Consistent marginals for the spin-(3/2, 1) Heisenberg chain with single-ion anisotropy

Each cell n ∈ ℤ has spins aₙ and bₙ of lengths 3/2 and 1 (ħ = 1), and

H = Σₙ [−aₙ·bₙ − bₙ·aₙ₊₁ + 0.25 [(aᶻₙ)² + (bᶻₙ)²]].

Bound the ground-state energy per cell, e, by requiring a cluster's density matrix to look translation invariant.

Gaps and percentages come from the printed, rounded numbers, unless stated otherwise.

On the consecutive sites a₁, b₁, a₂, b₂, a₃ (written a₁…a₃), sharing each term equally among its copies gives

K = −(1/2) (a₁·b₁ + a₂·b₂ + b₁·a₂ + b₂·a₃) + (1/12) [(aᶻ₁)² + (aᶻ₂)² + (aᶻ₃)²] + (1/8) [(bᶻ₁)² + (bᶻ₂)²],

whose translates add up to H. The lowest sectors of K begin at −2.743162 for total Sᶻ = ±½ (96 states), −2.716 for ±3/2 (81) and −2.661 for ±5/2 (57). So e ≥ −2.74317 (bounds are verified and rounded outwards). Averaged over translations, the true state has the same reduced density matrix (marginal) on a₁b₁a₂ and a₂b₂a₃, and minimizing ⟨K⟩ under that condition raises the bound to −2.74001. To see what matters, each row below requires one more operator to have the same mean on all its copies in the cluster. Each was picked for its gain and simplicity, from up to 13 tried at that step.

operator | copies' means in the previous optimal density matrix | e ≥ | part of the full gain so far | lost if only this row is dropped (from unrounded values)
(aᶻₙ)² | 0.513, 0.578, 0.513 | −2.74075 | 77% | 86%
aˣₙbˣₙ + aʸₙbʸₙ | 1.630, 1.603 | −2.74027 | 92% | 9%
bₙ·aₙ₊₁ | 1.492, 1.495 | −2.74005 | 99% | 7%

The multipliers of these conditions add terms that cancel between translates. Rounded, they give the certificate

K′ = −0.5 a₁·b₁ − 0.5 a₂·b₂ − 0.64 b₁·a₂ − 0.36 b₂·a₃ + 0.04 (aᶻ₁)² + 0.17 (aᶻ₂)² + 0.04 (aᶻ₃)² + 0.125 (bᶻ₁)² + 0.125 (bᶻ₂)² + 0.02 (aˣ₁bˣ₁ + aʸ₁bʸ₁) − 0.02 (aˣ₂bˣ₂ + aʸ₂bʸ₂).

The lowest sectors of K′ begin at −2.740113 for total Sᶻ = ±½, −2.716 for ±3/2 and −2.667 for ±5/2. So e ≥ −2.74012. The last row's −2.74005 uses the multipliers before rounding, and the full −2.74001 uses all the conditions, in separate certificates.

Matrix-product states of bond dimension χ give e ≤ −2.716 (χ = 2) and −2.719 (χ = 4 to 32). The best product state found has −2.7011, so the correlation energy is about 0.0179. The table's three lower bounds impose no condition, equal means for the terms of H, and equal marginals. The gap from the third to −2.719 is given relative to the correlation energy.

best cluster tried of each length | states | no condition | terms of H | marginals | gap | time
b₁a₂b₂ | 36 | −2.768 | −2.768 | −2.768 | 274% | 0.06 s
a₁…b₂ | 144 | −2.760 | −2.755 | −2.755 | 201% | 0.1 s
a₁…a₃ | 576 | −2.74317 | −2.74002 | −2.74001 | 117% | 0.7 s
a₁…b₃ | 1728 | −2.7405 | −2.736 | −2.736 | 95% | 8 s

Hence −2.736 ≤ e ≤ −2.719. The lower bound comes from the marginals on a₁…b₃, by a separate certificate that is not printed. On a₁…b₃, operators outside H add nothing to the digits of −2.736.

uncertified mean | optimum on 5 spins | on 6 | trial state
aₙ·bₙ | 1.494 | 1.493 | 1.491
bₙ·aₙ₊₁ | 1.494 | 1.493 | 1.491
(aᶻₙ)² | 0.552 | 0.563 | 0.595
(bᶻₙ)² | 0.437 | 0.440 | 0.452
aˣₙbˣₙ + aʸₙbʸₙ | 1.613 | 1.601 | 1.566

The optimum has entropy 1.00 bits on a₁…a₃ but 1.89 on a₁b₁a₂, a drop that no translation-invariant state can have. On a₁…b₃ the drop is 0.94 bits.

With coefficient g on O = (aᶻₙ)² + (bᶻₙ)², equal marginals within a₁…a₃ and freshly optimized trial states with χ ≤ 16 give:

g | e ≥ | e ≤ | product state | gap | ⟨O⟩ at the optimum | in the trial state
0.125 | −2.8667 | −2.8543 | −2.8472 | 175% | 1.039 | 1.116
0.25 | −2.74001 | −2.719 | −2.7011 | 117% | 0.989 | 1.047
0.375 | −2.620 | −2.592 | −2.561 | 90% | 0.944 | 0.992
0.5 | −2.504 | −2.471 | −2.427 | 75% | 0.904 | 0.945
0.75 | −2.287 | −2.245 | −2.174 | 59% | 0.836 | 0.866